A sum of squares for eight Majorana fermions with seven couplings

The γᵢ are Hermitian, with γᵢγⱼ + γⱼγᵢ = 2δᵢⱼ, and act on 16 states, of both fermion parities. A string is a Hermitian product such as iγ₁γ₂, and squares to 1. Enclose the lowest eigenvalue E₀ of
  (a) H = γ₁γ₂γ₃γ₈ + γ₁γ₂γ₄γ₅ − 2γ₁γ₂γ₄γ₈ − γ₁γ₃γ₅γ₆ + γ₂γ₃γ₄γ₇ − 2γ₂γ₃γ₅γ₈ + γ₃γ₄γ₅γ₇
  (b) H = γ₁γ₂γ₃γ₈ − γ₁γ₂γ₄γ₅ + 2γ₁γ₂γ₄γ₈ − 2γ₁γ₃γ₅γ₆ + γ₂γ₃γ₄γ₇ + γ₂γ₃γ₅γ₈ − 2γ₃γ₄γ₅γ₇

Bounds are rounded outwards (lower ones down, upper ones up). Unless stated otherwise, percentages come from the rounded numbers as printed.

(a) Giving each term its own lowest eigenvalue, E₀ ≥ −9. The aim is to write the energy as a constant plus squares A†A, whose means cannot be negative. Take
  A₁ = 7γ₁γ₂γ₄γ₅ − 4γ₅γ₈ + 3γ₂γ₃γ₄γ₆ − 2γ₁γ₂γ₃γ₇ − 3γ₁γ₃γ₅γ₇ − 2γ₃γ₄γ₅γ₈
    A₁†A₁ = 91 − 56γ₁γ₂γ₄γ₈ − 42γ₁γ₃γ₅γ₆ + 28γ₃γ₄γ₅γ₇ + 42γ₂γ₃γ₄γ₇ + 28γ₁γ₂γ₃γ₈ − 24γ₁γ₃γ₇γ₈ + 12γ₁γ₄γ₆γ₇ − 12γ₂γ₅γ₆γ₈ − 12γ₁γ₄γ₇γ₈
  A₂ = 6γ₁γ₂γ₄γ₈ + 6γ₂γ₃γ₄γ₇ + 3γ₂γ₅ − 4γ₅γ₈
    A₂†A₂ = 97 + 72γ₁γ₃γ₇γ₈ − 36γ₁γ₄γ₅γ₈ + 48γ₁γ₂γ₄γ₅ + 36γ₃γ₄γ₅γ₇
  A₃ = 6γ₁γ₂γ₃γ₈ + γ₂γ₃γ₅γ₈ − 6γ₁γ₅ + γ₁γ₂γ₆γ₈ − γ₄γ₅γ₇γ₈
    A₃†A₃ = 75 − 72γ₂γ₃γ₅γ₈ + 12γ₁γ₂γ₃γ₈ + 2γ₁γ₃γ₅γ₆ − 2γ₂γ₃γ₄γ₇ + 12γ₂γ₅γ₆γ₈ + 12γ₁γ₄γ₇γ₈
  A₄ = iγ₁γ₂γ₄ + 2iγ₁γ₄γ₅ + 2iγ₁γ₄γ₈ + 3iγ₂γ₅γ₈
    A₄² = 18 + 6γ₁γ₄γ₅γ₈ − 12γ₁γ₂γ₄γ₈ + 12γ₁γ₂γ₄γ₅
Let W = 3A₁†A₁ + A₂†A₂ + 3A₃†A₃ + 6A₄², and compare it with the energy term by term:
operator | coefficient in W | in 120H
γ₁γ₂γ₃γ₈ | 3·28 + 3·12 = 120 | 120
γ₁γ₂γ₄γ₅ | 48 + 6·12 = 120 | 120
γ₁γ₂γ₄γ₈ | 3·(−56) + 6·(−12) = −240 | −240
γ₁γ₃γ₅γ₆ | 3·(−42) + 3·2 = −120 | −120
γ₂γ₃γ₄γ₇ | 3·42 + 3·(−2) = 120 | 120
γ₂γ₃γ₅γ₈ | 3·(−72) = −216 | −240
γ₃γ₄γ₅γ₇ | 3·28 + 36 = 120 | 120
γ₁γ₃γ₇γ₈ | 3·(−24) + 72 = 0 | 0
γ₁γ₄γ₆γ₇ | 3·12 = 36 | 0
γ₂γ₅γ₆γ₈ | 3·(−12) + 3·12 = 0 | 0
γ₁γ₄γ₇γ₈ | 3·(−12) + 3·12 = 0 | 0
γ₁γ₄γ₅γ₈ | −36 + 6·6 = 0 | 0
1 | 3·91 + 97 + 3·75 + 6·18 = 703 | 0
So 120H = W − 703 − 24γ₂γ₃γ₅γ₈ − 36γ₁γ₄γ₆γ₇. As ⟨W⟩ ≥ 0 and no string's mean exceeds 1 in size, E₀ ≥ (−703 − 24 − 36)/120 = −763/120 ≥ −6.3584.

For an upper bound, start from the uniform mixture with γ₂γ₃γ₄γ₇ = −1, γ₁γ₂γ₄γ₈ = γ₂γ₃γ₅γ₈ = 1. With c = cos θ and s = sin θ, U = exp(iθG/2) has U†PU = cP + i·sPG if P anticommutes with G. Apply U in turn for
  G = iγ₅γ₈, c₁ = 15/17, s₁ = 8/17
  G = iγ₂γ₅, c₂ = 12/13, s₂ = 5/13
  G = iγ₁γ₂γ₄γ₅γ₆γ₇, c₃ = 24/25, s₃ = −7/25
  G = iγ₁γ₅, c₄ = 24/25, s₄ = 7/25
Only products of the fixed strings have nonzero means in the starting state, so ⟨γ₁γ₂γ₃γ₈⟩ = −s₄ = −7/25, ⟨γ₁γ₂γ₄γ₅⟩ = −s₁ = −8/17, ⟨γ₁γ₂γ₄γ₈⟩ = c₁c₂c₃c₄ = 20736/27625, ⟨γ₁γ₃γ₅γ₆⟩ = −c₂s₃ = 84/325, ⟨γ₂γ₃γ₄γ₇⟩ = −c₂c₃ = −288/325, ⟨γ₂γ₃γ₅γ₈⟩ = c₄ = 24/25, ⟨γ₃γ₄γ₅γ₇⟩ = −s₂c₃c₄ = −576/1625. This gives ⟨H⟩ = −7/25 − 8/17 − 2·(20736/27625) − 84/325 − 288/325 − 2·(24/25) − 576/1625 ≤ −5.6709.

Hence −6.3584 ≤ E₀ ≤ −5.6709, a gap of 12% of the trial energy's depth below the spectrum's mean (at 0). Numerically (uncertified) E₀ ≈ −6.1333, so the upper bound has 67% of the slack. Of the unrounded lower bound's slack in the ground state, in shares rounded to add up, the squares in turn hold 54%, 25%, 9%, 3%, and the leftover terms 9%.

(b) Term by term, E₀ ≥ −10. Take
  A₁ = 3γ₁γ₂γ₄γ₅ + 3γ₁γ₃γ₄γ₈ + γ₁γ₄γ₇γ₈
    A₁² = 19 + 18γ₂γ₃γ₅γ₈ + 6γ₂γ₅γ₇γ₈
  A₂ = 3γ₁γ₂γ₄γ₈ − γ₃γ₄ − γ₂γ₃γ₄γ₆ + γ₁γ₃γ₇γ₈ + 2γ₁γ₂γ₃γ₅γ₇γ₈
    A₂†A₂ = 16 + 6γ₁γ₂γ₃γ₈ − 6γ₁γ₃γ₆γ₈ + 6γ₂γ₃γ₄γ₇ − 12γ₃γ₄γ₅γ₇ − 2γ₁γ₄γ₇γ₈
  A₃ = 5 − 3γ₁γ₂γ₄γ₅ + 6γ₁γ₂γ₄γ₈ + γ₁γ₄γ₇γ₈ + 5γ₂γ₃γ₄γ₅γ₆γ₈
    A₃†A₃ = 96 − 30γ₁γ₂γ₄γ₅ + 60γ₁γ₂γ₄γ₈ + 10γ₁γ₄γ₇γ₈ − 6γ₂γ₅γ₇γ₈ + 30γ₁γ₃γ₆γ₈ − 60γ₁γ₃γ₅γ₆
Let W = A₁² + 5A₂†A₂ + A₃†A₃:
operator | in W | in 30H
γ₁γ₂γ₃γ₈ | 5·6 = 30 | 30
γ₁γ₂γ₄γ₅ | −30 | −30
γ₁γ₂γ₄γ₈ | 60 | 60
γ₁γ₃γ₅γ₆ | −60 | −60
γ₂γ₃γ₄γ₇ | 5·6 = 30 | 30
γ₂γ₃γ₅γ₈ | 18 | 30
γ₃γ₄γ₅γ₇ | 5·(−12) = −60 | −60
γ₂γ₅γ₇γ₈ | 6 − 6 = 0 | 0
γ₁γ₃γ₆γ₈ | 5·(−6) + 30 = 0 | 0
γ₁γ₄γ₇γ₈ | 5·(−2) + 10 = 0 | 0
1 | 19 + 5·16 + 96 = 195 | 0
So 30H = W − 195 + 12γ₂γ₃γ₅γ₈. Thus E₀ ≥ (−195 − 12)/30 = −69/10 = −6.9.

For an upper bound, start from the state with γ₁γ₂γ₄γ₅ = γ₁γ₃γ₅γ₆ = γ₃γ₄γ₅γ₇ = 1, γ₂γ₃γ₅γ₈ = −1. Apply U in turn for
  G = iγ₅γ₈, c₁ = 12/13, s₁ = −5/13
  G = iγ₁γ₂γ₄γ₅γ₇γ₈, c₂ = 24/25, s₂ = 7/25
  G = iγ₁γ₂γ₄γ₅γ₆γ₇, c₃ = 40/41, s₃ = 9/41
Then ⟨γ₁γ₂γ₃γ₈⟩ = −c₁s₂ = −84/325, ⟨γ₁γ₂γ₄γ₅⟩ = c₁ = 12/13, ⟨γ₁γ₂γ₄γ₈⟩ = s₁c₃ = −200/533, ⟨γ₁γ₃γ₅γ₆⟩ = c₁c₃ = 480/533, ⟨γ₂γ₃γ₄γ₇⟩ = −c₁s₃ = −108/533, ⟨γ₂γ₃γ₅γ₈⟩ = −c₂ = −24/25, ⟨γ₃γ₄γ₅γ₇⟩ = c₁c₂c₃ = 2304/2665. This gives ⟨H⟩ = −84/325 − 12/13 + 2·(−200/533) − 2·(480/533) − 108/533 − 24/25 − 2·(2304/2665) ≤ −6.6248.

Hence −6.9 ≤ E₀ ≤ −6.6248, a gap of 4.2% of the trial energy's depth below the spectrum's mean (at 0). Numerically E₀ ≈ −6.7319, so the lower bound has 61% of the slack. The squares hold 22%, 40%, 26%, and the leftover terms 12%.